Ground-space overlaps and the gap of a 5-state chain with a matrix-product ground state

On an infinite chain with the states |0⟩, |1⟩, |2⟩, |3⟩, |4⟩, Ω has amplitudes ⋯A(s₁)A(s₂)⋯, where
A(0) = [[0,2,0], [0,0,1], [−1,0,0]]
A(1) = [[1,0,0], [0,−1,0], [0,0,−1]]
A(2) = [[0,1,0], [0,0,−1], [1,0,0]]
A(3) = [[0,1,0], [0,0,−2], [−1,0,0]]
A(4) = [[0,0,1], [−2,0,0], [0,1,0]]
In H = Σhᵢ, each h projects 2 adjacent sites on the kernel of their density matrix in Ω. Bound the bulk gap Δ.

All bounds are rounded outwards (lower ones down, upper ones up). Percentages come from the printed bounds.

The entries of A(s₁)A(s₂) give the 2-site states that occur in Ω:
(1,1): −4|04⟩ + |11⟩ − 2|24⟩ − 2|34⟩ − |40⟩ + |42⟩ − |43⟩
(1,2): −2|01⟩ + 2|10⟩ + |12⟩ + |13⟩ − |21⟩ − |31⟩ + |44⟩
(1,3): 2|00⟩ − 2|02⟩ − 4|03⟩ + |14⟩ + |20⟩ − |22⟩ − 2|23⟩ + |30⟩ − |32⟩ − 2|33⟩ − |41⟩
(2,1): −|00⟩ + |02⟩ − |03⟩ + 2|14⟩ + |20⟩ − |22⟩ + |23⟩ + 2|30⟩ − 2|32⟩ + 2|33⟩ − 2|41⟩
(2,2): |04⟩ + |11⟩ − |24⟩ − 2|34⟩ − 4|40⟩ − 2|42⟩ − 2|43⟩
(2,3): −|01⟩ − |10⟩ + |12⟩ + 2|13⟩ + |21⟩ + 2|31⟩ − 2|44⟩
(3,1): −|01⟩ + |10⟩ − |12⟩ + |13⟩ + |21⟩ − |31⟩ − 2|44⟩
(3,2): −2|00⟩ − |02⟩ − |03⟩ − |14⟩ + 2|20⟩ + |22⟩ + |23⟩ − 2|30⟩ − |32⟩ − |33⟩ − |41⟩
(3,3): −|04⟩ + |11⟩ + |24⟩ − |34⟩ + |40⟩ − |42⟩ − 2|43⟩
They span 9 of 25 dimensions. Products of length 2 span all 3×3 matrices and 3 sites have exactly 9 zero-energy states. So on any longer stretch those differ only by their end indices, and Ω is the infinite chain's only one.

Lower bounds. Let εₘ be the least nonzero level of m consecutive terms with open ends. Terms more than 1 apart commute, so their products are ≥ 0, and ‖h‖ ≤ 1. Squaring the block and adding its translates, as Knabe did, then gives Δ ≥ (mεₘ − 1)/(m − 1), which no length below makes positive. A semidefinite program also finds a γ for which H² − γH splits into positive m-term pieces and positive distant products, so Δ ≥ γ.
m | largest matrix | εₘ ≥ | unknowns in the program | γ | seconds
2 | 47 | 0.1304 | 56 | fails (≈ −0.37) | 0.05
3 | 219 | 0.1532 | 2322 | 0.109 | 5

The transfer map E(X) = ΣA(s)XA(s)ᵀ is [[1,6,1], [4,1,6], [3,1,1]] on X₁₁,X₂₂,X₃₃ and [[−1,−1,−2], [−2,1,0], [−2,1,−1]] on X₁₂,X₂₃,X₃₁ (likewise transposed). From (x + 3)²(x − 8)(x² + 5x + 10)(x² − 2x − 1)² = 0 its top eigenvalue is λ = 8, with left eigenvector L = diag(1, 1, 1) and right R = diag(43, 46, 25). The next in modulus is 3.16e^(±0.79πi), so the correlation length is 1.08.

Inner products of n-site ground states are entries of Eⁿ, here block by block:
E²: [[28,13,38], [26,31,16], [10,20,10]]; [[7,−2,4], [0,3,4], [2,2,5]]
E³: [[194,219,144], [198,203,228], [120,90,140]]; [[−11,−5,−18], [−14,7,−4], [−16,5,−9]]
They fix δ = ‖G_XY G_YZ − G_XYZ‖, where G projects on the zero-energy states of adjacent stretches X, Y, Z. Following Fannes, Nachtergaele and Werner, cover the chain by blocks XY of m terms, s = |X| = |Z| sites apart. Each is at least εₘ(1 − G), and those projectors add up to an operator with gap at least 1 − 2δ. Averaging over the s placements gives Δ ≥ (s/m)εₘ(1 − 2δ):
2+1+2 sites: δ ≤ 0.674, no bound
2+2+2 sites: δ ≤ 0.376, Δ ≥ (2/3)·0.1532·0.248 ≥ 0.0253
Nachtergaele's martingale method instead sorts an excitation by the leftmost site Z at which it leaves the ground space. If YZ has n sites and m terms, X is infinite and δ√n < 1, then Δ ≥ εₘ(1 − δ√n)²/m:
∞+2+1 sites: δ ≤ 0.385, δ√3 ≤ 0.667, Δ ≥ 0.1304·0.333²/2 ≥ 0.00722
∞+3+1 sites: δ ≤ 0.156, δ√4 ≤ 0.312, Δ ≥ 0.1532·0.688²/3 ≥ 0.0241

One site has density matrix [[252,0,24,85,0], [0,114,0,0,0], [24,0,114,53,0], [85,0,53,189,0], [0,0,0,0,243]]/912. A single mode Σₓe^(ikx)(Oₓ − ⟨O⟩)Ω is orthogonal to Ω, so Δ is at most its energy f/S, where f and S are the Fourier sums over all x of ⟨O₀†HOₓ⟩ and of the connected Cₓ = ⟨O₀†Oₓ⟩. Cₓ and S come from unrounded values. The 9 best distinct bounds from the |s⟩⟨t|, with k the best multiple of π/2 or π/3 for each O:
O | ⟨O⟩ | C₀, C₁, C₂ | f | k | S | Δ ≤
|0⟩⟨0| | 21/76 | 0.200, −0.0315, 0.0106 | 0.2331 − 0.004180 cos k | π | 0.2842 | 0.835
|0⟩⟨1| | 0 | 1/8, −101/3648, 0.00769 | 0.1305 − 0.03416 cos k | π | 0.2070 | 0.796
|3⟩⟨1| | 0 | 1/8, 11/7296, 29/3072 | 0.1478 + 0.02463 cos k | π | 0.1481 | 0.832
|3⟩⟨4| | 0 | 81/304, 5/114, 23/1536 | 0.2882 + 0.02412 cos k | 0 | 0.3965 | 0.788
|4⟩⟨0| | 0 | 21/76, −37/7296, 0.00821 | 0.2620 + 0.0009346 cos k | π | 0.3077 | 0.849
|4⟩⟨1| | 0 | 1/8, −151/7296, 0.00666 | 0.1103 − 0.009495 cos k | π | 0.1888 | 0.635
|4⟩⟨2| | 0 | 1/8, −1/384, −0.00310 | 0.1212 + 0.005864 cos k | 2π/3 | 0.1315 | 0.900
|4⟩⟨3| | 0 | 63/304, 5/114, 23/1536 | 0.1959 + 0.01712 cos k | 0 | 0.3373 | 0.632
|4⟩⟨4| | 81/304 | 0.195, −0.0274, 0.0190 | 0.193 − 0.0644 cos k | 0 | 0.167 | 0.771
Optimizing a plane wave of one tensor that replaces the A's on 1, 2, 3 sites (36, 180, 900 parameters, 5 s) gives Δ ≤ 0.159, 0.144, 0.143 at k = 43π/48.

So 0.109 ≤ Δ ≤ 0.143, a width of 24% of the upper bound. Overlapping blocks reach 18% of the upper bound, and the martingale method 17%.